Handy–Bessis bounds for the double well 0.5x¹⁰ + x⁸ − 0.5x⁶ − 0.5x²

A particle on the whole line has H = p² + V, with V = 0.5x¹⁰ + x⁸ − 0.5x⁶ − 0.5x² and ħ = 2m = 1. V has local minima of −0.242 at x ≈ ±0.752; a local maximum of 0 at x = 0. Bound the lowest level, E₀.

Bounds, including derived ones, are rounded outwards (lower ones down, upper ones up). Widths come from the printed numbers.

The lowest state has no node, so μₜ = ∫xᵗψ dx are the moments of a positive measure. For a test function h, (H − E)h = R with
  R = −h″ + (0.5x¹⁰ + x⁸ − 0.5x⁶ − 0.5x² − E)h.
At E = E₀, ∫Rψ dx = 0. Taking h = xᵗ for even t gives
  0.5μₜ₊₁₀ + μₜ₊₈ − 0.5μₜ₊₆ − 0.5μₜ₊₂ − Eμₜ − t(t − 1)μₜ₋₂ = 0
With μ₀ = 1, in terms of E, μ₂, μ₄, μ₆ and μ₈,
  μ₁₀ = 2E + μ₂ + μ₆ − 2μ₈
  μ₁₂ = 4 − 4E − 2μ₂ + 2Eμ₂ + μ₄ − 2μ₆ + 5μ₈
  μ₁₄ = −8 + 10E + 29μ₂ − 4Eμ₂ − 2μ₄ + 2Eμ₄ + 6μ₆ − 12μ₈
  μ₁₆ = 20 − 24E − 60μ₂ + 10Eμ₂ + 65μ₄ − 4Eμ₄ − 14μ₆ + 2Eμ₆ + 30μ₈
  μ₁₈ = −48 + 60E + 150μ₂ − 24Eμ₂ − 132μ₄ + 10Eμ₄ + 147μ₆ − 4Eμ₆ − 74μ₈ + 2Eμ₈

Their Hankel matrix must be positive. For instance,
  μ₆μ₁₀ − μ₈² = 2Eμ₆ + μ₂μ₆ + μ₆² − 2μ₆μ₈ − μ₈² ≥ 0
  μ₈μ₁₂ − μ₁₀² = −4E² − 4Eμ₂ − 4Eμ₆ + 4μ₈ + 4Eμ₈ − μ₂² − 2μ₂μ₆ + 2μ₂μ₈ + 2Eμ₂μ₈ + μ₄μ₈ − μ₆² + 2μ₆μ₈ + μ₈² ≥ 0
Where that fails, some h has R > 0, which the integral above forbids at E₀. At E = 0.2,
  h = x⁴ − 10x² + 30
  h″ = 12x² − 20
  R = 0.5x¹⁴ − 4x¹² + 4.5x¹⁰ + 35x⁸ − 15.5x⁶ + 4.8x⁴ − 25x² + 14
R is positive, with minimum 2.0 at x ≈ ±0.799. As h > 0 too, the local energy E + R/h exceeds E, and E₀ > 0.2 (Barta).
At E = 1.8,
  h = x⁶ − 10x⁴ + 40x² − 46
  h″ = 30x⁴ − 120x² + 80
  R = 0.5x¹⁶ − 4x¹⁴ + 9.5x¹² + 22x¹⁰ − 66.5x⁸ + 26.2x⁶ − 32x⁴ + 71x² + 2.8
R is positive, with minimum 2.8 at x = 0. Here h changes sign at x ≈ ±1.36. Kept only where h < 0, so that hR < 0, the test function is a trial state of energy below E, so E₀ < 1.8.
The table has the best bounds found as more moments are used, each with an exactly checked h. Diagonalization guides the search for E. The interval's width is relative to the first excitation energy, E₁ − E₀ ≈ 3.59.

moments up to | largest parity block | E₀ | width | seconds
x¹⁰ | 3 | ≥ −0.3 | — | 0.02
x¹² | 4 | ≥ −0.3 | — | 0.03
x¹⁴ | 4 | ≥ 0.5 | — | 0.03
x¹⁶ | 5 | [1.04, 1.60] | 0.16 | 0.04
x²⁰ | 6 | [1.04, 1.177] | 0.038 | 0.05
x²⁴ | 7 | [1.144, 1.177] | 0.0092 | 0.06
x²⁸ | 8 | [1.1453, 1.1509] | 0.0016 | 0.08
x³² | 9 | [1.14953, 1.1505] | 2.7×10⁻⁴ | 0.1
x⁴⁰ | 11 | [1.149753, 1.149782] | 8.1×10⁻⁶ | 0.1

Any positive factor may multiply both the measure and the test function, which changes the recursion. With moments up to x²⁰, and factors scaled to the diagonalized state's size:

factor | E₀ | width
exp(−0.4x²) | [1.09, 1.199] | 0.030
exp(−x²) | [1.124, 1.26] | 0.038
exp(−2x²) | [1.04, 1.199] | 0.044
exp(−0.3x⁴) | [1.1457, 1.166] | 0.0057
exp(−0.7x⁴) | [1.104, 1.157] | 0.015
exp(−2x⁴) | ≤ 1.58 | —

With the factor exp(−0.3x⁴),
  R = −h″ + 2.4x³h′ + (0.5x¹⁰ + x⁸ − 1.94x⁶ + 3.1x² − E)h
  0.5μₜ₊₁₀ + μₜ₊₈ − 1.94μₜ₊₆ + 0.1(24t + 31)μₜ₊₂ − Eμₜ − t(t − 1)μₜ₋₂ = 0
At E = 1.14,
  h = x⁸ − 5.7x⁶ + 11.4x⁴ − 20.9x² + 36.6
  h′ = 8x⁷ − 34.2x⁵ + 45.6x³ − 41.8x
  h″ = 56x⁶ − 171x⁴ + 136.8x² − 41.8
  R = 0.5x¹⁸ − 1.85x¹⁶ − 1.94x¹⁴ + 12.008x¹² − 2.416x¹⁰ − 23.744x⁸ + 24.274x⁶ − 7.106x⁴ + 0.486x² + 0.076
R is positive, with minimum 0.040 at x ≈ ±0.496. Also h > 0, so E₀ > 1.14.
At E = 1.17,
  h = x¹⁰ − 14x⁸ + 66x⁶ − 126x⁴ + 233x² − 399
  h′ = 10x⁹ − 112x⁷ + 396x⁵ − 504x³ + 466x
  h″ = 90x⁸ − 784x⁶ + 1980x⁴ − 1512x² + 466
  R = 0.5x²⁰ − 6x¹⁸ + 17.06x¹⁶ + 30.16x¹⁴ − 110.44x¹² − 35.43x¹⁰ + 230.36x⁸ − 119.36x⁶ + 8.12x⁴ + 2.49x² + 0.83
R is positive, with minimum 0.63 at x ≈ ±0.627. Here h changes sign at x ≈ ±1.62, so E₀ < 1.17.

moments up to | E₀ with this factor | width | seconds
x¹⁰ | ≥ −0.1 | — | 0.04
x¹² | [−0.1, 1.8] | 0.53 | 0.06
x¹⁴ | [0.78, 1.8] | 0.28 | 0.04
x¹⁶ | [0.78, 1.29] | 0.14 | 0.04
x²⁰ | [1.1457, 1.166] | 0.0057 | 0.05
x²⁴ | [1.1457, 1.1503] | 0.0013 | 0.06
x²⁸ | [1.14968, 1.1503] | 1.7×10⁻⁴ | 0.08
x³² | [1.14970, 1.149777] | 2.1×10⁻⁵ | 0.1
x⁴⁰ | [1.1497617, 1.14976284] | 3.2×10⁻⁷ | 0.2

Let E* be the lowest level for odd states. With test functions x exp(−0.3x⁴) h,
  R = −h″ + (2.4x³ − 2x⁻¹)h′ + (0.5x¹⁰ + x⁸ − 1.94x⁶ + 5.5x² − E)h
  0.5μₜ₊₁₀ + μₜ₊₈ − 1.94μₜ₊₆ + 0.1(24t + 55)μₜ₊₂ − Eμₜ − t(t + 1)μₜ₋₂ = 0
  μ₁₀ = 2E − 11μ₂ + 3.88μ₆ − 2μ₈
  μ₁₂ = 12 − 4E + 22μ₂ + 2Eμ₂ − 20.6μ₄ − 7.76μ₆ + 7.88μ₈
  μ₁₄ = (−15000 + 9850E − 29175μ₂ − 2500Eμ₂ + 25750μ₄ + 1250Eμ₄ + 234μ₆ − 14700μ₈)/625
At E = 4.63,
  h = x⁸ − 5.6x⁶ + 13x⁴ − 23.5x² + 30.2
  h′ = 8x⁷ − 33.6x⁵ + 52x³ − 47x
  h″ = 56x⁶ − 168x⁴ + 156x² − 47
  R = 0.5x¹⁸ − 1.8x¹⁶ − 1.04x¹⁴ + 12.114x¹² − 8.92x¹⁰ − 40.28x⁸ + 91.64x⁶ − 67.04x⁴ + 14.905x² + 1.174
R is positive, with minimum 0.27 at x ≈ ±0.831. Also h > 0, so E* > 4.63.
At E = 4.76,
  h = x¹⁰ − 10.8x⁸ + 42.3x⁶ − 85.7x⁴ + 149.1x² − 188.4
  h′ = 10x⁹ − 86.4x⁷ + 253.8x⁵ − 342.8x³ + 298.2x
  h″ = 90x⁸ − 604.8x⁶ + 1269x⁴ − 1028.4x² + 298.2
  R = 0.5x²⁰ − 4.4x¹⁸ + 8.41x¹⁶ + 20.402x¹⁴ − 63.712x¹² − 50.362x¹⁰ + 305.524x⁸ − 352.322x⁶ + 167.062x⁴ − 31.916x² + 2.184
R is positive, with minimum 0.10 at x ≈ ±0.411. Here h changes sign at x ≈ ±1.78, so E* < 4.76.
Moments up to x⁴⁰ put E* in [4.7417352, 4.74173853], and E* − E₀ in [3.59197236, 3.59197683].